A particle in a wavy disc with the harmonics 3, 4 and 5

A hard wall follows (0.6ρ cos t, ρ sin t), with ρ = 1 + 0.05 cos 3t − 0.05 cos 4t + 0.05 cos 5t. Bound the lowest eigenvalue λ of the continuum −∇² inside.

Bounds, including those on the sums u and v, are rounded outwards (lower ones down, upper ones up). Percentages come from the printed bounds.

The area is 0.60225π, so Faber–Krahn gives λ ≥ 9.602. In polar coordinates, these two sums solve −∇²ψ = k²ψ exactly, for k = 3.28 and 3.4:

u = J₀(3.28r) + 0.1 J₁(3.28r) cos θ − 0.83 J₂(3.28r) cos 2θ + 0.54 J₃(3.28r) cos 3θ − 0.59 J₄(3.28r) cos 4θ + 2.3 J₅(3.28r) cos 5θ
v = J₀(3.4r) + 0.17 J₁(3.4r) cos θ − 0.8 J₂(3.4r) cos 2θ + 0.42 J₃(3.4r) cos 3θ − 0.4 J₄(3.4r) cos 4θ + 1.9 J₅(3.4r) cos 5θ

Along the part of the wall that symmetry doesn't repeat, with each term rounded to four decimals and left out if that gives zero:

t | r, θ | u on the wall | v on the wall
0° | 0.630, 0.0° | 0.1858 + 0.0572 − 0.3050 + 0.0754 − 0.0225 + 0.0188 = 0.0097 | 0.1428 + 0.0958 − 0.3067 + 0.0640 − 0.0174 + 0.0184 = −0.0031
15° | 0.650, 24.1° | 0.1494 + 0.0516 − 0.2111 + 0.0248 + 0.0027 − 0.0110 = 0.0064 | 0.1057 + 0.0861 − 0.2118 + 0.0210 + 0.0021 − 0.0107 = −0.0076
30° | 0.708, 43.9° | 0.0437 + 0.0386 − 0.0133 − 0.0661 + 0.0338 − 0.0248 = 0.0119 | −0.0011 + 0.0635 − 0.0133 − 0.0557 + 0.0259 − 0.0241 = −0.0048
45° | 0.808, 59.0° | −0.1194 + 0.0235 + 0.1814 − 0.1318 + 0.0293 + 0.0246 = 0.0076 | −0.1623 + 0.0374 + 0.1783 − 0.1101 + 0.0223 + 0.0238 = −0.0106
60° | 0.917, 70.9° | −0.2621 + 0.0110 + 0.3171 − 0.1410 − 0.0184 + 0.0994 = 0.0060 | −0.2969 + 0.0164 + 0.3055 − 0.1164 − 0.0139 + 0.0953 = −0.0100
75° | 0.967, 80.9° | −0.3122 + 0.0043 + 0.3820 − 0.0840 − 0.0737 + 0.0890 = 0.0054 | −0.3412 + 0.0061 + 0.3639 − 0.0689 − 0.0554 + 0.0851 = −0.0104
90° | 0.950, 90.0° | −0.2968 + 0.4034 − 0.0872 = 0.0194 | −0.3278 + 0.3857 − 0.0656 = −0.0077
105° | 0.941, 99.1° | −0.2882 − 0.0049 + 0.3833 + 0.0806 − 0.0682 − 0.0798 = 0.0228 | −0.3202 − 0.0071 + 0.3673 + 0.0663 − 0.0513 − 0.0764 = −0.0214
120° | 0.962, 109.1° | −0.3084 − 0.0091 + 0.3163 + 0.1527 − 0.0213 − 0.1217 = 0.0085 | −0.3379 − 0.0129 + 0.3016 + 0.1253 − 0.0160 − 0.1164 = −0.0563
135° | 0.924, 121.0° | −0.2705 − 0.0168 + 0.1900 + 0.1696 + 0.0448 − 0.0440 = 0.0731 | −0.3044 − 0.0249 + 0.1827 + 0.1399 + 0.0338 − 0.0422 = −0.0151
150° | 0.770, 136.1° | −0.0616 − 0.0353 − 0.0144 + 0.0796 + 0.0450 + 0.0363 = 0.0496 | −0.1058 − 0.0570 − 0.0142 + 0.0667 + 0.0343 + 0.0352 = −0.0408
165° | 0.588, 155.9° | 0.2648 − 0.0530 − 0.1865 − 0.0195 + 0.0019 + 0.0069 = 0.0146 | 0.2240 − 0.0895 − 0.1884 − 0.0166 + 0.0015 + 0.0068 = −0.0622
180° | 0.510, 180.0° | 0.4137 − 0.0576 − 0.2283 − 0.0441 − 0.0104 − 0.0070 = 0.0663 | 0.3783 − 0.0985 − 0.2321 − 0.0377 − 0.0081 − 0.0068 = −0.0049

A fine grid with a bound on the second derivative proves u ≥ 0.0052 and v ≤ −0.0029 on the whole wall. As v(0) = 1, a nodal domain of v lies inside, so λ ≤ 3.4² = 11.56. If u were negative somewhere inside, that nodal domain would have the level 3.28², and so by Faber–Krahn an area of at least 0.5375π. For r ≤ 0.3, |Jₘ(x)| ≤ (x/2)ᵐ/m! gives u ≥ J₀(0.984) − 0.163 > 0. The remaining area 0.51225π is too small. So u is positive, and by Barta λ ≥ 3.28² = 10.7584. Linear programs for the coefficients, which must leave a margin for the gaps in the grid, give:

highest order | lower | upper | gap/upper | time
0 | 6.1 | 22.3 | 73% | 0.2 s
1 | 6.1 | 17.7 | 66% | 0.4 s
2 | 9.1 | 12.7 | 28% | 0.2 s
4 | 10.1 | 12.1 | 17% | 0.3 s
7 | 10.87 | 11.46 | 5.1% | 0.7 s
11 | 11.05 | 11.27 | 2.0% | 1.0 s
17 | 11.121 | 11.198 | 0.69% | 1.6 s

The best lower bound, 11.121, beats Faber–Krahn by 16%.